Two charged anyons with statistics parameter 1/3 in a trap, between two solvable couplings

Two anyons in a plane gain the phase exp(iπα), α = 1/3, on exchange, and their wavefunction vanishes at contact. They have H = ½(p₁² + p₂² + r₁² + r₂²) + V in oscillator units, with V = 9/r at distance r. E is the lowest level with relative angular momentum −2 + α and an unexcited centre of mass.

Bounds are rounded outwards (lower ones down, upper ones up), and λ's fraction of the way between the solvable couplings is rounded down. Relative errors come from the printed numbers.

Write the state as f(r) times the free r^(5/3) exp(−r²/4). On f, H = 11/3 + K + V, and means ⟨…⟩ have the weight r^(13/3) exp(−r²/2). Here Krᵏ = k rᵏ − k(k + 10/3) rᵏ⁻². With V = λ/r and ε = E − 11/3, f = Σcₖrᵏ needs k(k + 10/3)cₖ = λcₖ₋₁ + (k − 2 − ε)cₖ₋₂, with c₀ = 1.

To end at degree 3 the series needs ε = 3, and then c₁ = (3/13)λ, c₂ = −9/32 + (9/416)λ², c₃ = −(309/7904)λ + (9/7904)λ³ and c₄ = 27/2816 − (45/21736)λ² + (27/695552)λ⁴. The largest zero of c₄, λ² = 80/3 + √(4177/9), λ ≈ 6.94334, gives the nodeless ground state f ≈ 1 + 1.602r + 0.7618r² + 0.1097r³.

To end at degree 4 the series needs ε = 4, and then c₁ = (3/13)λ, c₂ = −3/8 + (9/416)λ², c₃ = −(111/1976)λ + (9/7904)λ³, c₄ = 9/352 − (1179/347776)λ² + (27/695552)λ⁴ and c₅ = (21321/10868000)λ − (189/1738880)λ³ + (81/86944000)λ⁵. The largest zero of c₅, λ² = 175/3 + √1297, λ ≈ 9.71325, gives likewise f ≈ 1 + 2.242r + 1.666r² + 0.4979r³ + 0.05126r⁴.

ε(λ) is concave, being a minimum of linear functions, and λ = 9 lies at least 0.74250 of the way from 6.94334 to 9.71325, so ε ≥ 3 + 0.74250 ≥ 3.7425. The two exact states, used as trial states, give the tangents 3 + 2.05666 × 0.37599 ≤ 3.7733 and 4 − 0.71325 × 0.34740 ≤ 3.7523, whose slopes are their means of 1/r. The chord can be rescaled. Give the first problem 0.27 of the relative kinetic energy and 0.211 of the trap, and the second the rest. They use 6.94334(0.27³ × 0.211)^¼ + 9.71325(0.73³ × 0.789)^¼ ≈ 8.9924 of λ, so ε ≥ (17/3)√(0.27 × 0.211) + (20/3)√(0.73 × 0.789) − 8/3 ≥ 3.7453.

At λ = 9 itself, take ε = 3.729, the best from a scan, and stop at degree 4, working with exact coefficients and rounding only for display:
f ≈ 1 + (27/13)r + 1.4028r² + 0.36618r³ + 0.029664r⁴
(K + V − 3.729)f ≈ 3.052×10⁻⁵r³ + 0.008039r⁴.
Both are positive, so Barta gives ε ≥ 3.729.
With 4.065 and degree 3:
f ≈ 1 + (27/13)r + 1.3713r² + 0.31453r³
(K + V − 4.065)f ≈ −0.001008r² − 0.3350r³.
Their signs differ everywhere, so the mean energy is lower and ε ≤ 4.065.

⟨Krᵏ⟩ = 0 and ⟨r⟩ = μ = √2 Γ(19/6)/Γ(8/3) ≈ 2.204228 give ⟨r²⟩ = 16/3, ⟨r³⟩ = (19/3)μ, ⟨r⁴⟩ = 352/9, ⟨r⁵⟩ = (475/9)μ, ⟨r⁶⟩ = 9856/27, ⟨r⁷⟩ = (14725/27)μ and ⟨r⁸⟩ = 335104/81. So Barta's unrounded f has ⟨f²⟩ ≈ 521.40, mean 3.729 + 0.0209271 and variance 7.59×10⁻⁵. The series ends at degree 5 with one change of sign at λ ≈ 7.390, where the second level is therefore at least 5, and it rises with λ, so Temple subtracts 7.59×10⁻⁵/(5 − 3.7499271).

Against the estimate ε ≈ 3.74988550 from 14 powers:
method | ε | relative error
chord | ≥ 3.7425 | 0.20%
rescaled chord | ≥ 3.7453 | 0.12%
series of degree 4 | ≥ 3.729 | 0.56%
Temple | ≥ 3.749866 | 0.00052%
better tangent | ≤ 3.7523 | 0.064%
series of degree 3 | ≤ 4.065 | 8.4%
mean of Barta's f | ≤ 3.749928 | 0.0011%
Hence 7.416532 ≤ E ≤ 7.416595.